Order of two Bloch levels at Z in an orthorhombic lattice with space group Pmmn

A particle in the infinite continuum has H = −∇² + V, with

V = 0.5 C₁ + 0.5 C₂ + 0.5 C₃
C₁ = cos z
C₂ = sin y sin z
C₃ = sin x sin y cos z

The coordinates are the phases bᵢ·r of the cell's reciprocal basis, so ∇² = ∂x² + 1.5∂y² + 2∂z², with energies in units of ħ²b₁²/2m. Reciprocal vectors G = (h, j, l) have integer entries, and |G|² = h² + 1.5j² + 2l².

At Bloch vector k = (0, 0, 1/2), sector A is even under (x, y, z) → (−x + π, y, z), (x, −y + π, z) and (x + π, y + π, −z). Sector B is even under (−x + π, y, z) and (x, −y + π, z), and odd under (x + π, y + π, −z). Bound their lowest levels, E_A and E_B, and Δ = E_B − E_A.

Bounds are rounded outwards (lower ones down, upper ones up), and each term in a sum's upper bound is rounded up. Percentages, and bounds on Δ for this V, come from the printed numbers.

Term by term V ≥ −(0.5×1 + 0.5×1 + 0.5×1) = −1.5, and subdividing the cell proves V ≥ v = −1.12.

Sector A has symmetrized waves of kinetic energy 0.5, 1.5, 2, …, of which six are needed.

function | kinetic energy t | mean square
f₁ = cos(z/2) | 0.5 | 1/2
f₂ = sin y sin(z/2) | 2 | 1/4
f₃ = sin x sin y cos(z/2) | 3 | 1/8
f₄ = cos(3z/2) | 4.5 | 1/2
f₅ = sin y sin(3z/2) | 6 | 1/4
f₆ = sin x sin y cos(3z/2) | 7 | 1/8

C₁f₁ = (1/2) f₁ + (1/2) f₄
C₂f₁ = (1/2) f₂ + (1/2) f₅
C₃f₁ = (1/2) f₃ + (1/2) f₆
Vf₁ = 0.25 f₁ + 0.25 f₂ + 0.25 f₃ + 0.25 f₄ + 0.25 f₅ + 0.25 f₆

So f₁ has energy θ = 0.5 + 0.25 = 0.75, and squared couplings (after normalization) w₂ = 0.25²/2 = 0.03125, w₃ = 0.25²/4 = 0.015625, w₄ = 0.25² = 0.0625, w₅ = 0.25²/2 = 0.03125 and w₆ = 0.25²/4 = 0.015625. W = V − v is nonnegative with mean 1.37 in f₁, so Cauchy–Schwarz gives W ≥ |Wf₁⟩⟨Wf₁|/⟨f₁, Wf₁⟩ (Aronszajn). This rank-one term lifts the lowest level of −∇² + v from −0.62 to at least E, for any E between that and the next level, 0.38, at which Σ w/(t + v − E) ≤ 1.37²/(E + 0.62) − 1.37. At E = 0.37 the left side is 0.03125/0.51 + 0.015625/1.51 + 0.0625/3.01 + 0.03125/4.51 + 0.015625/5.51 ≤ 0.062 + 0.011 + 0.021 + 0.007 + 0.003 = 0.104 and the right is at least 0.525, so E_A ≥ 0.37. V averages −0.25 in f₂, so f₁ + u f₂ has energy (0.75 + 0.25 u + 0.875 u²)/(1 + 0.5 u²), and u = −0.24 gives E_A ≤ 0.72.

Sector B starts at t = 0.5, 1.5, 2, …, of which six are needed.

function | t | mean square
g₁ = sin(z/2) | 0.5 | 1/2
g₂ = sin y cos(z/2) | 2 | 1/4
g₃ = sin x sin y sin(z/2) | 3 | 1/8
g₄ = sin(3z/2) | 4.5 | 1/2
g₅ = sin y cos(3z/2) | 6 | 1/4
g₆ = sin x sin y sin(3z/2) | 7 | 1/8

C₁g₁ = −(1/2) g₁ + (1/2) g₄
C₂g₁ = (1/2) g₂ − (1/2) g₅
C₃g₁ = −(1/2) g₃ + (1/2) g₆
Vg₁ = −0.25 g₁ + 0.25 g₂ − 0.25 g₃ + 0.25 g₄ − 0.25 g₅ + 0.25 g₆

Here θ = 0.5 − 0.25 = 0.25, and w₂ = 0.25²/2 = 0.03125, w₃ = 0.25²/4 = 0.015625, w₄ = 0.25² = 0.0625, w₅ = 0.25²/2 = 0.03125 and w₆ = 0.25²/4 = 0.015625. Now W has mean 0.87, and E = 0.174 lies between −0.62 and 0.38. The sum is 0.03125/0.706 + 0.015625/1.706 + 0.0625/3.206 + 0.03125/4.706 + 0.015625/5.706 ≤ 0.0443 + 0.0092 + 0.0195 + 0.0067 + 0.0028 = 0.0825, against 0.87²/0.794 − 0.87 ≥ 0.0832, so E_B ≥ 0.174. V averages 0.25 in g₂, so g₁ + u g₂ has energy (0.25 + 0.25 u + 1.125 u²)/(1 + 0.5 u²), and u = −0.12 gives E_B ≤ 0.235.

So far −0.546 ≤ Δ ≤ −0.135, which already puts B lower. Now let P project on a sector's n functions of least kinetic energy, listed above or not. Ritz's upper bound ignores the rest. Schur's lower bound keeps the couplings to them, but lowers V to −1.12 among them. Aronszajn's lowers W = V + 1.12 ≥ 0 to WP(PWP)⁻¹PW, and also bounds the second level, which Temple's inequality needs.

sector | n | Ritz (upper) | Schur | Aronszajn | Temple | (upper − best lower)/splitting | time
A | 1 | 0.75 | 0.37 | 0.37 | no bound | 79% | 4 ms
A | 3 | 0.719 | 0.671 | 0.673 | 0.426 | 9.5% | 4 ms
A | 7 | 0.6938 | 0.6870 | 0.6871 | 0.6282 | 1.4% | 4 ms
A | 17 | 0.68843 | 0.68830 | 0.68830 | 0.68577 | 0.027% | 5 ms
A | 39 | 0.68831692 | 0.68831679 | 0.68831679 | 0.68831182 | 2.7×10⁻⁵% | 7 ms
B | 1 | 0.250 | 0.168 | 0.174 | −0.952 | 16% | 4 ms
B | 3 | 0.235 | 0.196 | 0.198 | 0.143 | 7.7% | 4 ms
B | 7 | 0.215 | 0.203 | 0.203 | 0.174 | 2.5% | 4 ms
B | 17 | 0.205271 | 0.205193 | 0.205194 | 0.204634 | 0.016% | 5 ms
B | 39 | 0.20519970 | 0.20519958 | 0.20519958 | 0.20519794 | 2.5×10⁻⁵% | 7 ms

Hence −0.48311734 ≤ Δ ≤ −0.48311709, and B is lower. Among all the levels at this k (uncertified), E_A is band 2 and E_B is band 1.

First-order perturbation theory gives Δ = −0.5. Second order gives 0.75 − 0.03125/1.5 − 0.015625/2.5 − 0.0625/4 − 0.03125/5.5 − 0.015625/6.5 ≈ 0.6992 for A, which is provably too high, by about 2.3% of |Δ|. For B it gives 0.25 − 0.03125/1.5 − 0.015625/2.5 − 0.0625/4 − 0.03125/5.5 − 0.015625/6.5 ≈ 0.1992, which is provably too low, by about 1.2% of |Δ|.

By Hellmann–Feynman, ⟨C⟩ is a level's slope in that term's amplitude. The means in the converged states are uncertified, and the last column is proved.

term | mean in f₁ | in state A | in g₁ | in state B | Δ without the term
C₁ | 1/2 | 0.40 | −1/2 | −0.55 | [−0.000001, 0.000001]
C₂ | 0 | −0.15 | 0 | −0.08 | [−0.501, −0.500]
C₃ | 0 | −0.03 | 0 | −0.04 | [−0.482, −0.481]